Effective mass along ∇x from the ground state's density, in a simple cubic lattice with space group P4̄3n

In the infinite continuum, H = −∇² + (∇²√ρ)/√ρ has ground state √ρ, where

ρ = 1 + 0.2 C₁ + 0.2 C₂
C₁ = cos 2x cos y − cos 2x cos z + cyclic
C₂ = sin 2x sin y sin z + cyclic

For small k along ∇x the lowest band is φ|k|². Bound φ = m/m*, which is also a mean-field condensate's superfluid fraction at this density. “+ cyclic” adds the two images, under x → y → z → x, of all the terms before it in its sum.

Bounds are rounded outwards (lower ones down, upper ones up). Percentages come from the printed numbers.

For periodic u, the state √ρ exp(iκ(x + u)) has energy κ²J, where J = ⟨ρ|∇(x + u)|²⟩ is a mean over the cell. The best u is exact to order κ², so φ = min J. Subdividing the cell proves 0.19 ≤ ρ ≤ 1.81, so φ ≥ 0.19. By Cauchy–Schwarz, any conserved current also gives a lower bound. A uniform one gives φ ≥ 1/⟨1/ρ⟩ ≥ 0.90, and straight streamlines (Leggett) the mean of each line's harmonic mean, φ ≥ 0.93. At fixed x, ρ averages to 1, so no u(x) improves on φ ≤ 1.

Any u has a residual r = ∇·ρ∇(x + u), and correcting it would lower J by exactly ⟨r (−∇·ρ∇)⁻¹ r⟩. Replacing ρ there by its extremes puts the minimum between J − R/0.19 and J − R/1.81, where R = ⟨r (−∇²)⁻¹ r⟩. These 32 waves are needed, with −∇²f = tf:

wave | t | mean square
f₁ = sin 2x cos y − sin 2x cos z | 5 | 1/2
f₂ = sin x cos 2y − sin x cos 2z | 5 | 1/2
f₃ = cos 2x sin y sin z | 6 | 1/8
f₄ = cos x sin 2y sin z + cos x sin y sin 2z | 6 | 1/4
f₅ = sin x cos y + sin x cos z | 2 | 1/2
f₆ = sin 2x | 4 | 1/2
f₇ = sin 2y sin z − sin y sin 2z | 5 | 1/2
f₈ = sin 2x cos y cos z | 6 | 1/8
f₉ = sin x cos 2y cos z + sin x cos y cos 2z | 6 | 1/4
f₁₀ = sin 2x cos 2y + sin 2x cos 2z | 8 | 1/2
f₁₁ = cos 2x sin 2y sin z − cos 2x sin y sin 2z | 9 | 1/4
f₁₂ = sin 3x cos y + sin 3x cos z | 10 | 1/2
f₁₃ = sin x cos 3y + sin x cos 3z | 10 | 1/2
f₁₄ = cos x sin 3y sin z − cos x sin y sin 3z | 11 | 1/4
f₁₅ = sin 2x cos 2y cos 2z | 12 | 1/8
f₁₆ = sin 3y sin 2z − sin 2y sin 3z | 13 | 1/2
f₁₇ = sin 3x cos 2y cos z + sin 3x cos y cos 2z | 14 | 1/4
f₁₈ = sin 2x cos 3y cos z + sin 2x cos y cos 3z | 14 | 1/4
f₁₉ = sin x cos 3y cos 2z + sin x cos 2y cos 3z | 14 | 1/4
f₂₀ = sin 4x | 16 | 1/2
f₂₁ = cos 2x sin 3y sin 2z − cos 2x sin 2y sin 3z | 17 | 1/4
f₂₂ = sin 4y sin z − sin y sin 4z | 17 | 1/2
f₂₃ = sin 4x cos y cos z | 18 | 1/8
f₂₄ = sin 3x cos 3y + sin 3x cos 3z | 18 | 1/2
f₂₅ = sin x cos 4y cos z + sin x cos y cos 4z | 18 | 1/4
f₂₆ = cos 3x sin 3y sin z − cos 3x sin y sin 3z | 19 | 1/4
f₂₇ = sin 4x cos 2y + sin 4x cos 2z | 20 | 1/2
f₂₈ = sin 2x cos 4y + sin 2x cos 4z | 20 | 1/2
f₂₉ = cos 4x sin 2y sin z − cos 4x sin y sin 2z | 21 | 1/4
f₃₀ = cos 2x sin 4y sin z − cos 2x sin y sin 4z | 21 | 1/4
f₃₁ = sin 3x cos 3y cos 2z + sin 3x cos 2y cos 3z | 22 | 1/4
f₃₂ = sin 4x cos 2y cos 2z | 24 | 1/8

∇x·∇C₁ = −2 f₁ + f₂ and ∇x·∇C₂ = 2 f₃ + f₄. So u = 0 has r = −0.4 f₁ + 0.2 f₂ + 0.4 f₃ + 0.2 f₄ and R = 0.4²×(1/2)/5 + 0.2²×(1/2)/5 + 0.4²×(1/8)/6 + 0.2²×(1/4)/6 ≈ 0.02500, giving 0.868 ≤ φ ≤ 0.987, which gains nothing from below. Next vary u in f₁, f₂ and f₃.

−∇·(C₁∇f₁) = −(1/4) f₅ + 3 f₈ + (3/2) f₉ − 2 f₁₀ − (5/4) f₁₂ − (5/4) f₁₃ − 6 f₁₅ + (7/2) f₁₇ + (7/2) f₁₈ + 4 f₂₀ − 9 f₂₃ − (9/4) f₂₄ + (5/2) f₂₇
−∇·(C₂∇f₁) = (1/2) f₇ + (5/4) f₁₄ − (9/4) f₂₆ − (5/2) f₂₉
−∇·(C₁∇f₂) = (1/4) f₅ − f₆ + (5/4) f₁₂ − (5/4) f₁₃ + 6 f₁₅ − (7/2) f₁₇ − (7/2) f₁₉ + (9/4) f₂₄ + (9/2) f₂₅ − (5/2) f₂₈
−∇·(C₂∇f₂) = (1/2) f₇ − f₁₁ + (5/4) f₁₄ + (3/2) f₁₆ − 2 f₂₁ + 2 f₂₂ − (9/4) f₂₆ − (5/2) f₃₀
−∇·(C₁∇f₃) = (3/4) f₇ + (5/4) f₁₁ − (3/2) f₁₄ + (9/4) f₂₁ − (5/2) f₂₆ + (11/4) f₂₉
−∇·(C₂∇f₃) = −(1/8) f₅ + (3/8) f₉ + (5/8) f₁₂ + (5/8) f₁₃ − (7/8) f₁₇ − (7/8) f₁₉ + f₂₀ − (9/8) f₂₄ − (5/4) f₂₇ + (11/8) f₃₁ + (3/2) f₃₂

With coefficients c₁, c₂ and c₃, J = 1 + 0.4 c₁ − 0.2 c₂ − 0.1 c₃ + 2.5 c₁² + 2.5 c₂² + 0.75 c₃². Near its minimum, u = −0.08 f₁ + 0.04 f₂ + 0.067 f₃ has J ≈ 0.9767 and
r = −0.002 f₃ + 0.2 f₄ − 0.004325 f₅ + 0.008 f₆ − 0.00605 f₇ + 0.048 f₈ + 0.018975 f₉ − 0.032 f₁₀ − 0.00875 f₁₁ − 0.038375 f₁₂ − 0.018375 f₁₃ + 0.0301 f₁₄ − 0.144 f₁₅ − 0.012 f₁₆ + 0.095725 f₁₇ + 0.056 f₁₈ + 0.039725 f₁₉ + 0.0506 f₂₀ − 0.01415 f₂₁ − 0.016 f₂₂ − 0.144 f₂₃ − 0.038925 f₂₄ − 0.036 f₂₅ + 0.0155 f₂₆ + 0.05675 f₂₇ + 0.02 f₂₈ − 0.07685 f₂₉ + 0.02 f₃₀ − 0.018425 f₃₁ − 0.0201 f₃₂.
Then R ≈ 0.002862 (its largest parts being 58% from f₄, 7.5% from f₁₅ and 5.7% from f₁₇), so 0.961 ≤ φ ≤ 0.976. The best u has the symmetry of ∇x·∇ρ, and all such waves up to a cutoff give:

symmetrized waves in u | J ≤ | φ ≥ | φ ≤ | width/(1 − φ) | time
10 with t ≤ 6 | 0.9750 | 0.9689 | 0.9744 | 21% | 1 ms
24 with t ≤ 13 | 0.9746 | 0.9702 | 0.9741 | 15% | 1 ms
53 with t ≤ 21 | 0.97368 | 0.97321 | 0.97363 | 1.6% | 1 ms
117 with t ≤ 37 | 0.973582 | 0.973479 | 0.973571 | 0.35% | 8 ms
259 with t ≤ 62 | 0.9735569 | 0.9735462 | 0.9735558 | 0.036% | 13 ms
465 with t ≤ 91 | 0.9735541 | 0.9735525 | 0.9735539 | 0.0053% | 32 ms

So 1.0271644 ≤ m*/m ≤ 1.0271660. Second order in ρ − 1 gives 1 − 0.02500, which is provably too high, by about 5.5% of 1 − φ.

Changing the modulation gives:

ρ | second order | certified φ
1 + 0.1 C₁ + 0.1 C₂ | 0.9938 | [0.9936, 0.9937]
1 + 0.2 C₂ | 0.9950 | [0.9949, 0.9950]
1 + 0.2 C₁ | 0.9800 | [0.9787, 0.9788]